An exciton in a dielectric quantum well

Both carriers lie in the midplane of a slab of width L = 0.25, with 7/3 times its surroundings' permittivity, so v = 1/r + 2Σ 0.4ⁿ/√(r² + 0.0625n²) over n ≥ 1. In excitonic units the relative motion in the continuum plane has H = −½∇² + V, with V = −v. Enclose E, the lowest level with angular momentum m = 0.

Bounds are rounded outwards (lower ones down, upper ones up), and coefficients so as to lower each tangent and raise the parabola. Gaps and percentages come from the printed numbers.

Near 0, v ≈ 1/r + 4.087, and far out v ≈ (7/3)/r − (35/216)/r³. Since V ≥ −(7/3)/r, the Coulomb level with no nodes, n = 1/2, gives E ≥ −(7/3)²/(2·0.5²) = −98/9. V is convex in 1/r, so it lies above its tangent at r = 0.2, −2.27 − 1.215/r. Hence E ≥ −2.27 − 1.215²/(2·0.5²) ≥ −5.23. V is concave in r², so it lies below the parabola −5.384 + 5.311r² that touches at r = 0.55. Its frequency is ω = √10.622, so E ≤ −5.384 + ω ≤ −2.124.

The positive function ψ = (r + 0.38)^(0.38) exp(−3r) has
  Hψ/ψ = V − 4.5 + 1/r + 1.64/(r + 0.38) + 0.1178/(r + 0.38)².
Interval arithmetic shows that this exceeds −4.69 everywhere, so by Barta's theorem E does too.
Some values, each from the unrounded v:
r | r·v | V | tangent | parabola | Hψ/ψ
0.01 | 1.04 | −104 | −124 | −5.38 | −3.60
0.04 | 1.16 | −29.0 | −32.6 | −5.38 | −3.97
0.1 | 1.38 | −13.8 | −14.4 | −5.33 | −4.42
0.2 | 1.67 | −8.33 | −8.35 | −5.17 | −4.65
0.3 | 1.85 | −6.16 | −6.32 | −4.91 | −4.66
0.4 | 1.97 | −4.92 | −5.31 | −4.53 | −4.62
0.6 | 2.10 | −3.51 | −4.30 | −3.47 | −4.54
1 | 2.22 | −2.22 | −3.49 | −0.0730 | −4.47
2 | 2.30 | −1.15 | −2.88 | 15.9 | −4.44

Temple's E ≥ ⟨H⟩ − variance/(ρ − ⟨H⟩) needs a floor ρ under all but one level of m = 0. The tangent at r = 1.1, with n = 3/2, gives −0.138 − 2.085²/(2·1.5²) ≥ −1.105. That is used as ρ. The trial φ = (1 + 1.5r)exp(−3.5r) has Hφ = (0.25 − 9.1875r)exp(−3.5r) + (V + 1/r)φ, so ⟨H⟩ ≈ 3.136 − 7.690 = −4.554, the first term being kinetic, with variance 0.0145. Subtracting 0.0145/3.45 gives E ≥ −4.559.

Lehmann's and Ritz's bounds from (1 + (α − 2)r)exp(−αr), with a geometric sequence of α chosen afresh in each row. The moments (uncertified) are Ritz's, and the variance is that of the mixture with the highest Temple bound. Gaps are relative to the binding at the best upper bound.
functions | first α | ratio | ⟨r⟩ | ⟨v⟩ | variance | lower | upper | gap/binding | seconds, given the α
1 | 3.5 | – | 0.380 | 7.69 | 0.015 | −4.5583 | −4.5540 | 9.4e-4 | 0.1
2 | 2.3 | 1.5 | 0.389 | 7.57 | 0.0037 | −4.5568 | −4.5557 | 2.4e-4 | 0.03
3 | 3.2 | 1.5 | 0.389 | 7.58 | 4.5e-4 | −4.55589 | −4.55577 | 2.6e-5 | 0.02
5 | 3 | 1.3 | 0.389 | 7.57 | 4.5e-6 | −4.5557775 | −4.5557762 | 2.9e-7 | 0.04

So −4.5557775 ≤ E ≤ −4.5557762. Half of the variance comes from r < 0.074 with one function, and from r < 0.20 with 5. Relative to the binding energy, the earlier lower bounds fall short of the best upper one by 139% (Coulomb), 15% (tangent) and 2.9% (Barta).

Some low levels:
m, level | tangent | parabola | lower | upper
0, 1 | −5.23 | −2.124 | −4.5558 | −4.5557
1, 1 | −1.105 | −0.654 | −1.0440 | −1.0438
0, 2 | −1.105 | −0.298 | −0.8751 | −0.8750
2, 1 | −0.4283 | −0.298 | −0.4231 | −0.4230
1, 2 | −0.4283 | −0.1695 | −0.4009 | −0.4008
0, 3 | −0.4283 | −0.1081 | −0.3579 | −0.3578
So 2p lies at least 0.168 below 2s, with which 1/r makes it degenerate. The first two s levels' upper bounds give binding energies in the ratio 5.2, against 9 for 1/r.